A conformal image of the disc, of degree 8

The region is the image of |z| < 1 under f = z + z²/6 + z⁴/12 − z⁵/30 + z⁸/48. Bound the lowest eigenvalue λ of the continuum −∇² with a hard wall.

Bounds are rounded outwards (lower ones down, upper ones up). Gaps and percentages come from the printed bounds.

Here f′ = 1 + z/3 + z³/3 − z⁴/6 + z⁷/6, and 1/3 + 1/3 + 1/6 + 1/6 ≤ 1, so Re f′ > 0 and f is one-to-one, though the wall has a cusp wherever f′ vanishes on the rim. Pulled back to the disc, with z = r exp(iθ), the problem is −∇²ψ = λ|f′|²ψ. The area is π(1 + 1/18 + 1/36 + 1/180 + 1/288) ≤ 1.09237π, so with j = 2.4048255…, Faber–Krahn gives λ ≥ j²/1.09237 ≥ 5.294. The trial state 1 − r² gives λ ≤ 1/(1/6 + 1/216 + 1/1080 + 1/7560 + 1/25920) ≤ 5.801. The torsion function solves −∇²w₁ = |f′|² term by term:

source | term of w₁ | ∫source×w₁/π
1 | (1 − r²)/4 | 0.131346
r²/9 | (1 − r⁴)/144 | 0.004903
r⁶/9 | (1 − r⁸)/576 | 0.001484
r⁸/36 | (1 − r¹⁰)/3600 | 0.000248
r¹⁴/36 | (1 − r¹⁶)/9216 | 0.000104
2r/3 × cos θ | (r − r³)/12 × cos θ | 29/6480
−r⁷/9 × cos θ | −(r − r⁹)/720 × cos θ | −0.000147
2r⁴/9 × cos 2θ | (r² − r⁶)/144 × cos 2θ | 0.000064
2r³/3 × cos 3θ | (r³ − r⁵)/24 × cos 3θ | 0.000601
−r⁵/9 × cos 3θ | −(r³ − r⁷)/360 × cos 3θ | −0.000066
−r¹¹/18 × cos 3θ | −(r³ − r¹³)/2880 × cos 3θ | −0.000014
−r⁴/3 × cos 4θ | −(r⁴ − r⁶)/60 × cos 4θ | 0.000080
r¹⁰/9 × cos 4θ | (r⁴ − r¹²)/1152 × cos 4θ | −0.000011
r⁸/9 × cos 6θ | (r⁶ − r¹⁰)/576 × cos 6θ | 0.000002
r⁷/3 × cos 7θ | (r⁷ − r⁹)/96 × cos 7θ | 0.000024

The last column adds up to m₁ ≤ 0.14310. The disc with the same torsional rigidity πm₁ has a lower level (Kohler-Jobin), so λ ≥ j²/√(8m₁) ≥ 5.4050. Iterate −∇²wₙ₊₁ = |f′|²wₙ exactly, with mₙ = ∫|f′|²wₙ/π and m₀ = area/π. Then wₙ has the energy m₂ₙ₋₁/m₂ₙ, an upper bound, and the variance m₂ₙ₋₂/m₂ₙ − (m₂ₙ₋₁/m₂ₙ)². From below, Payne–Rayner's (∫ψ)² ≥ (4π/λ)∫ψ² gives λ²ⁿ⁺¹ ≥ 4/m₂ₙ, and Temple can use λ₂ ≥ 10.5, twice Faber–Krahn's bound (Krahn–Szegő).

n | m₂ₙ₋₁ | m₂ₙ | variance | Payne–Rayner | Temple | upper | Temple's gap/upper | time so far
1 | 0.1430932 | 0.02522480 | 11.125 | 5.4126 | 3.368 | 5.673 | 41% | 4 ms
2 | 0.004594407 | 0.0008413472 | 0.1614 | 5.4377 | 5.428 | 5.461 | 0.60% | 40 ms
3 | 0.0001542242 | 2.827565×10⁻⁵ | 0.0057 | 5.4426 | 5.4531 | 5.45432 | 0.022% | 0.1 s

The best mixtures of the first two, three and four iterates put λ in [5.439, 5.456], [5.454018, 5.454062] and [5.454058, 5.454059]. Against the last upper bound, Faber–Krahn is 2.9% too low, and Kohler-Jobin 0.90%.